C⁵⁺ beside a point charge of −1 at a separation of 0.5, lowest π state: a two-sided bound from Temple's inequality, and the terms that raise the lower bound

An electron moves around two fixed point charges on the z axis: A, of charge 6, at z = −0.25, and B, of charge −1, at z = 0.25. Its distances are a from A and b from B. E is the lowest level with angular momentum 1 about the z axis. In atomic units, without the constant Coulomb energy between A and B,
  H = −∇²/2 + V, with V = 1/b − 6/a.
The task is to bound E from both sides, without a basis set. Proved bounds are rounded outwards at each step, starting from unrounded values. The window and the final percentages come from the printed energies, and a number after “at most” is rounded up.

The configurations are |a − b| ≤ 0.5 ≤ a + b. Let c = (a² + b² − 0.25)/(2ab), the cosine of the angle between the directions to A and B. The lowest state is unique and has no nodes beyond those that its symmetry forces, so it is χ times a function of a and b, where χ = x + iy. As ∇²χ = 0, ∇²(χf) = χΔf, where Δf = ∇²f + 2∇χ·∇f/χ. Then
  |∇a|² = 1, |∇b|² = 1, ∇a·∇b = c, Δa = 4/a, Δb = 4/b.

Let E₁ be the next level among states of this form, or the start of their continuum if there is none. On these states (H − E)(H − E₁) ≥ 0, as no level lies between. For a trial state with mean ⟨H⟩ < E₁ and variance σ² = ⟨H²⟩ − ⟨H⟩², that gives
  ⟨H⟩ − σ²/(E₁ − ⟨H⟩) ≤ E ≤ ⟨H⟩ (Temple's inequality).
E₁ may be replaced by a proved lower bound that is still above ⟨H⟩, but not by a variational estimate, which is too high. So first bound E₁ from below.

Leaving out the nonnegative term 1/b can only lower each level. What is left is K = −∇²/2 − 6/a. This is hydrogen-like, with levels −18/n², and among all states with this angular momentum about the axis there is one with n = 2 below those with n = 3. This proves E₁ ≥ −2.

So use E₁ ≥ −2. Now take ψ = χP exp(−S). For any function g,
  H(χg exp(−S)) = χ(Wg + ∇S·∇g − Δg/2) exp(−S), with W = V + ΔS/2 − |∇S|²/2.
The variance is the mean square of Hψ/ψ − ⟨H⟩, the deviation of the local energy. Each round shows how much of it lies in a few regions, but chooses its term by scanning a fixed list of 15 terms for P and 3 for S, with S limited to three terms in all. A constant in a denominator is tried at two values, and the better is used. Terms are ranked by the lower bound that they give. The best term, one of the next four, the one with the lowest ⟨H⟩ and a few drawn at random are shortlisted and optimized more thoroughly, and the best of them is kept. A large variational calculation, which is no part of the proof, is done first to set the regions and the constants, to measure gains and to judge when to stop.
The tables below are only computed. Those of the shortlists use unrounded values, and leave out near-ties with the best. For each state that is kept, P is optimized again after S is rounded, and ⟨H⟩ and σ² are enclosed by quadrature with rigorous error bounds.

Start with S = 3.02a − 0.34b and P = 1. The local energy is
  W = 0.04/a + 0.32/b − 4.618 + 1.0268c,
so its mean and variance follow from those of its terms, which are shown rounded:
  term | mean | covariances with the terms so far
  1/a | 1.3676397 | 0.6466
  1/b | 1.0944941 | 0.2546, 0.2470
  c | 0.8374133 | −0.1022, −0.07566, 0.03119
Then ⟨H⟩ ≈ −3.353200 and σ² ≤ 0.00762. Temple's correction is at most 0.00762/1.35 ≤ 0.00565, which proves −3.35886 ≤ E ≤ −3.35320.

Round 1. Of four regions, which may overlap, those with the most variance are:
  region | probability | share of σ² | mean deviation there
  a < 0.4 | 7% | 37% | −0.05
  b < 0.3 | under 0.5% | 19% | 0.29
  c < 0.6 | 8% | 43% | −0.08
With S = αa + βb, some shortlisted terms for P have these values of ∇S·∇g − Δg/2:
  g = 1/(1 + a + b): 2/(a(1 + a + b)²) + 2/(b(1 + a + b)²) − α(1 + c)/(1 + a + b)² − β(1 + c)/(1 + a + b)² − 2(1 + c)/(1 + a + b)³
  g = ab: −2a/b − 2b/a − c + αb + βa + αac + βbc
  g = (a − b)⁴: −8(a − b)³/a + 8(a − b)³/b + 12(a − b)²(c − 1) + 4α(1 − c)(a − b)³ + 4β(a − b)³(c − 1)
  g = (a − b)³: −6(a − b)²/a + 6(a − b)²/b + 6(a − b)(c − 1) + 3α(1 − c)(a − b)² + 3β(a − b)²(c − 1)
With all the parameters optimized again for each shortlisted term:
  term | its coefficient | ⟨H⟩ | σ² | lower bound
  1/(1 + a + b) in P | 0.17 | −3.353682 | 0.00524 | −3.35755
  ab in P | 0.073 | −3.353144 | 0.00496 | −3.35681
  (a − b)⁴ in P | −0.23 | −3.353218 | 0.00542 | −3.35722
  (a − b)³ in P | 0.089 | −3.353190 | 0.00670 | −3.35814
  (a − b)² in S | 0.11 | −3.353233 | 0.00297 | −3.35543
Keep (a − b)² in S, although 1/(1 + a + b) in P gives a lower ⟨H⟩. Rounded, S = 3.064a − 0.374b + 0.1(a − b)² and P = 1.
Then ⟨H⟩ ≈ −3.353215 and σ² ≤ 0.00302. Temple's correction is at most 0.00302/1.35 ≤ 0.00224, which proves −3.35546 ≤ E ≤ −3.35321.

Round 2. Of four regions, which may overlap, those with the most variance are:
  region | probability | share of σ² | mean deviation there
  a < 0.4 | 7% | 28% | within ±0.005
  a > 1.5 | 9% | 25% | −0.089
  c < 0.6 | 8% | 25% | −0.017
With S = αa + βb + γ(a − b)², some shortlisted terms for P have these values of ∇S·∇g − Δg/2:
  g = 1/(1 + a + b): 2/(a(1 + a + b)²) + 2/(b(1 + a + b)²) − α(1 + c)/(1 + a + b)² − β(1 + c)/(1 + a + b)² − 2(1 + c)/(1 + a + b)³
  g = 1/(2 + b): 2/(b(2 + b)²) − β/(2 + b)² + 2γ(1 − c)(a − b)/(2 + b)² − αc/(2 + b)² − 1/(2 + b)³
  g = 1/(2 + a): 2/(a(2 + a)²) − α/(2 + a)² + 2γ(a − b)(c − 1)/(2 + a)² − βc/(2 + a)² − 1/(2 + a)³
  g = ab: −2a/b − 2b/a − c + αb + βa + 2γa(a − b)(c − 1) + 2γb(1 − c)(a − b) + αac + βbc
With all the parameters optimized again for each shortlisted term:
  term | its coefficient | ⟨H⟩ | σ² | lower bound
  1/(1 + a + b) in P | 0.18 | −3.3539723 | 1.29×10⁻⁴ | −3.354068
  1/(2 + b) in P | 1.8 | −3.3538411 | 8.47×10⁻⁴ | −3.354466
  1/(2 + a) in P | 1.3 | −3.3538700 | 6.46×10⁻⁴ | −3.354347
  ab in P | 0.052 | −3.3538375 | 6.64×10⁻⁴ | −3.354328
Keep 1/(1 + a + b) in P. Rounded, S = 3.025a − 0.413b + 0.11(a − b)² and P = 1 + 0.18/(1 + a + b).
Then ⟨H⟩ ≈ −3.35397259 and σ² ≤ 1.30×10⁻⁴. Temple's correction is at most 1.30×10⁻⁴/1.35 ≤ 9.63×10⁻⁵, which proves −3.3540689 ≤ E ≤ −3.3539725.
In one more round, the computed lower bound comes within the search's tolerance of the large calculation's E, and the search stops without proving it.

The window is 9.6×10⁻⁵ wide, at most 2.9×10⁻⁵ of the binding energy below the continuum for this symmetry at 0. The large variational calculation gives E ≈ −3.3539769 and E₁ ≤ −1.43 (computed). So 95% of the window lies below E, and a better bound on E₁ could cut Temple's correction by at most 30%.